²¹O in the p1/2–s1/2–d5/2 shell model with a surface delta force

²¹O is modelled as two protons and seven neutrons outside an inert ¹²C core, in the finite basis of the orbits 0p1/2, 1s1/2 and 0d5/2 at ε = 0, 3.1 and 3.9 MeV. They interact only through the surface delta force −4πA δ(Ω₁₂), with all radial integrals set to 1 and A = 1.5 MeV for pairs of isospin 0 and 1.2 MeV for isospin 1. Bound the ground-state energy E, the lowest of 743 levels.

After allowing for any numerical error, bounds are rounded outwards (lower ones down, upper ones up). Gaps come from the printed numbers.

Diagonal elements of the interaction V, in MeV:
p1/2–p1/2, J = 0, 1: −1.20, −1.50
p1/2–s1/2, J = 0, 1: −3.00, −2.00 (T = 0) and 0, −0.80 (T = 1)
p1/2–d5/2, J = 2, 3: −3.00, −1.71 (T = 0) and 0, −1.03 (T = 1)
s1/2–s1/2, J = 0, 1: −1.20, −1.50
s1/2–d5/2, J = 2, 3: −1.20, −3.00 (T = 0) and −1.44, 0 (T = 1)
d5/2–d5/2, J = 0…5: −3.60, −2.44, −0.82, −1.37, −0.34, −2.14
Between J = 0 pairs in p1/2, s1/2, d5/2, V ≈ [−1.20, −1.20, −2.08; −1.20, −1.20, −2.08; −2.08, −2.08, −3.60].

Average over all determinants of protons (p1/2)², neutrons (p1/2)² (s1/2)² (d5/2)³. Pair counts times means of the unrounded V, isospin 0 then 1, are 3·(−1.500) + 3·(−1.200) for p1/2–p1/2, 2·(−2.250) + 6·(−0.600) for p1/2–s1/2, 3·(−2.250) + 9·(−0.600) for p1/2–d5/2, 1·(−1.200) for s1/2–s1/2, 6·(−0.600) for s1/2–d5/2 and 3·(−0.720) for d5/2–d5/2. With Σε = 17.9, this centroid, which E can't exceed, is about −17.41.

H is the sum over 36 pairs of V + (ε₁ + ε₂)/8, whose lowest eigenvalues, with their (J, T), are at least −5.286 (0⁺, 1), −3.694 (1⁺, 0), −3.432 (3⁺, 0) and −2.613 (0⁻, 0). So E ≥ 36·(−5.286) ≥ −190.30. By Sasaki's bound one pair state holds at most (9 − 1)/2 = 4 pairs, so filling the multiplets gives E ≥ 12·(−5.286) + 12·(−3.694) + 12·(−3.432) ≥ −148.95.

Minimizing ⟨H⟩ over two-body density matrices that obey necessary conditions gives a lower bound. Coupled to good angular momentum, the matrix has 30 entries, with ⟨T²⟩ ≥ 35/4. D, Q and G require ⟨O†O⟩ ≥ 0 for O = aa, a†a† and a†a, and T1 and T2 require ⟨O†O + OO†⟩ ≥ 0 for a†a†a† and a†a†a, in blocks labelled by the rank, parity and isospin of O. Where a row's optimum clearly violates a block not yet imposed, one is named. The last row gives up isospin averaging, to fix exactly Z = 2 valence protons.
conditions | blocks, largest size | E ≥ | gap | violated eigenvalue | time
D | 16, 3 | −190.30 | 3270% | G(1⁺, 0): −4.0 | 9 ms
DQ | 32, 3 | −189.98 | 3264% | G(1⁺, 0): −3.5 | 20 ms
DG | 36, 3 | −36.69 | 276% | Q(1⁺, 0): −0.041 | 20 ms
DQG | 52, 3 | −36.59 | 274% | T2(5/2⁻, 1/2): −0.28 | 30 ms
+T1 | 75, 8 | −32.57 | 196% | T2(3/2⁺, 1/2): −0.15 | 60 ms
+T2 | 102, 24 | −28.46 | 115% | – | 0.1 s
+sharp Z | 110, 48 | −25.84 | 64% | – | 0.9 s
From above, Hartree–Fock (60 ms) gives −18.80 and diagonalization in the better parity sector (377 states, 20 ms) gives −22.54. So −25.84 ≤ E ≤ −22.54 MeV, with the lower bound from the +sharp Z row, whose own certificate isn't printed. Gaps to that upper bound are shares of 5.13 MeV, the trial state's gain below the centroid.

In the trial state, the DQG certificate's squares make up its gap of 14.05 MeV (G 77%, D 21%, Q 2%). Of its 20 G blocks, these matter most. Listed, from unrounded values, are the lowest eigenvalue at the DQ optimum, the MeV lost if the block is dropped, its squares' value in the trial state, and the main transitions in its leading square.
block | eigenvalue | loss | value | transitions
(1⁺, 0) | −3.50 | 9.5 | 1.16 | 99% d5/2→d5/2
(3⁺, 0) | −3.11 | 6.1 | 1.38 | 42% d5/2→s1/2, 32% s1/2→d5/2, 26% d5/2→d5/2
(2⁻, 0) | −3.25 | 2.4 | 0.30 | 84% d5/2→p1/2, 16% p1/2→d5/2
(3⁻, 0) | −3.25 | 2.1 | 0.61 | 60% d5/2→p1/2, 40% p1/2→d5/2
(1⁻, 0) | −3.36 | 1.8 | 0.28 | 57% s1/2→p1/2, 43% p1/2→s1/2
(1⁺, 1) | −0.83 | 0.77 | 2.02 | 47% s1/2→s1/2, 32% d5/2→d5/2, 21% p1/2→p1/2
(3⁺, 1) | −0.74 | 0.47 | 2.37 | 47% d5/2→d5/2, 29% d5/2→s1/2, 24% s1/2→d5/2
(2⁺, 1) | −0.74 | 0.40 | 2.46 | 41% d5/2→s1/2, 34% d5/2→d5/2, 25% s1/2→d5/2

The orbits' occupations (uncertified), and the number of pairs in the fullest J = 0 isotriplet, with I the total spin:
optimum | p1/2 | s1/2 | d5/2 | pairs | ⟨I²⟩
DQ | 2.00 | 1.84 | 5.16 | 36.00 | −336.3
DQG | 2.10 | 1.86 | 5.04 | 2.39 | 0.0
+T1 | 2.79 | 1.56 | 4.65 | 2.55 | 0.0
+T2 | 2.95 | 1.94 | 4.11 | 2.44 | 0.3
Hartree–Fock | 4.00 | 1.60 | 3.40 | 3.00 | 8.9
diagonalization | 3.03 | 1.86 | 4.11 | 2.44 | 8.8
The +T2 optimum is still no state, as an odd number of nucleons has ⟨I²⟩ ≥ 3/4.

With ⟨H⟩ ≤ −22.54 added, the last rung proves that the lowest state has, on average, 1.43 to 3.99 nucleons in p1/2, 0.42 to 3.22 in s1/2 and 3.24 to 6.23 in d5/2.